The π–π dispersion coefficient between boroxine and 1,2,5-thiadiazole

Boroxine, B₃H₃O₃, is the planar ring O–BH–O–BH–O–BH, numbered 1 to 6 in that order. The ring atoms lie on a circle in the yz plane, with z pointing from its centre to O1 and numbers increasing from +z towards +y, and outside bonds are radial. Its bonds, and their symmetric copies, are O1–B2 = 1.37 and B–H = 1.19 Å. It is described by 6 π electrons (36 more are frozen) in 6 orbitals: π₁² π₂² π₃² of Hartree–Fock (RHF) in cc-pVDZ, and the 3 virtual π combinations closest to the STO-3G space.

1,2,5-Thiadiazole, C₂H₂N₂S, is the planar ring S–N–CH–CH–N, numbered 1 to 5 in that order. The ring atoms lie on a circle in the yz plane, with z pointing from its centre to S1 and numbers increasing from +z towards +y, and outside bonds are radial. Its bonds, and their symmetric copies, are S1–N2 = 1.66, N2–C3 = 1.31, C3–C4 = 1.44 and C–H = 1.09 Å. It is described by 6 π electrons (38 more are frozen) in 5 orbitals: π₁² π₂² π₃² of Hartree–Fock (RHF) in cc-pVDZ, and the 2 virtual π combinations closest to the STO-3G space.

Each is in the lowest totally symmetric singlet state of its Coulomb Hamiltonian, whose rounded integrals define a finite-basis problem. Let s and ω be the squared transition dipoles along an axis i and the excitation energies of boroxine, s′ and ω′ those of 1,2,5-thiadiazole along j, and X_ij = Σss′/(ω + ω′). Bound the dispersion energy −C₆/R⁶ in atomic units from moments of the two spectra. Bounds are rounded outwards. Widths are taken from the printed bounds; other table entries, intermediate steps and diagnostics use unrounded values.

As exceptions, the intervals for C₆, the geometric mean and Tang's rule come from other printed intervals. So does any percentage after “at least”, which is rounded down.

In each energy, 1/(ω + ω′) has derivatives of alternating sign. So Gauss's rule from k Lanczos steps (a₁ is the mean ω, b₁ its spread) bounds X from below, and Radau's, with one more line at the gap Δ, from above. The ground states and gaps come from untimed diagonalizations, and are then verified. Each row gives a spectrum's main excitation, its moments, and both rules as strengths at energies (π orbitals give no dipole along x):
spectrum | largest part | Δ | Σs | a₁ | b₁ | Radau, k = 1 | a₂ | Gauss, k = 2
boroxine, y/z | 38% π₂ → π₄ | 0.478 | 2.343 | 0.5043 | 0.0550 | 1.906 at 0.4780, 0.437 at 0.6192 | 1.044 | 2.320 at 0.4988, 0.024 at 1.0499
1,2,5-thiadiazole, z | 66% π₃ → π₄ | 0.283 | 3.869 | 0.4293 | 0.127 | 1.662 at 0.2830, 2.207 at 0.5394 | 0.5385 | 2.699 at 0.3457, 1.170 at 0.6220
1,2,5-thiadiazole, y | 63% π₂ → π₄ | 0.409 | 2.472 | 0.4578 | 0.0598 | 1.484 at 0.4090, 0.988 at 0.5310 | 0.9672 | 2.439 at 0.4508, 0.033 at 0.9741

The gaps alone give X_zz ≤ 2.343×3.869/(0.478 + 0.283) ≈ 12.0, and the means give X_zz ≥ 2.343×3.869/(0.5043 + 0.4293) ≈ 9.7. The two-line Radau spectra give X_zz ≤ 1.906×1.662/0.7610 + 1.906×2.207/1.0174 + 0.437×1.662/0.9022 + 0.437×2.207/1.1586 ≈ 9.94, and the Gauss ones X_zz ≥ 2.320×2.699/0.8445 + 2.320×1.170/1.1208 + 0.024×2.699/1.3956 + 0.024×1.170/1.6719 ≈ 9.89. Averaged over orientations, C₆ = ⅔(2X_zz + 2X_zy).
k | Lanczos ms | X_zz | X_zy | C₆ | width/middle
1 | 0.2 | [9.71, 9.94] | [6.020, 6.062] | [20.97, 21.34] | 1.7%
2 | 0.3 | [9.897, 9.910] | [6.0480, 6.0500] | [21.260, 21.280] | 0.094%
3 | 0.4 | [9.90748, 9.90804] | [6.04956, 6.04966] | [21.2760, 21.2770] | 0.0047%

From k = 2, taking only boroxine to k = 3 closes 28% of the unrounded width, and taking only 1,2,5-thiadiazole there closes 67%.

At a fixed orientation, the pair of axes along the separation (listed first) counts four times and each transverse pair once. For example:
axes of boroxine | parallel axes of 1,2,5-thiadiazole | C₆ | k = 3
x, y, z | x, y, z | X_zy + X_zz | [15.9570, 15.9577]
x, y, z | z, x, y | X_zy | [6.04956, 6.04966]
x, y, z | y, x, z | X_zz | [9.90748, 9.90804]
z, x, y | z, x, y | X_zy + 4X_zz | [45.6794, 45.6819]
z, x, y | y, x, z | 4X_zy + X_zz | [34.1057, 34.1067]

With up to 14 steps, the like pairs' coefficients are C in [14.577, 14.578] (boroxine) and C′ in [31.318, 31.319] (1,2,5-thiadiazole). Their geometric mean, [21.366, 21.368], is an upper bound by Cauchy–Schwarz, and is at least 0.41% too high. With the mean polarizabilities α in [6.2380, 6.2381] and α′ in [10.172, 10.173], Tang's rule 2CC′/(Cα′/α + C′α/α′) gives [21.245, 21.247], at least 0.13% too low.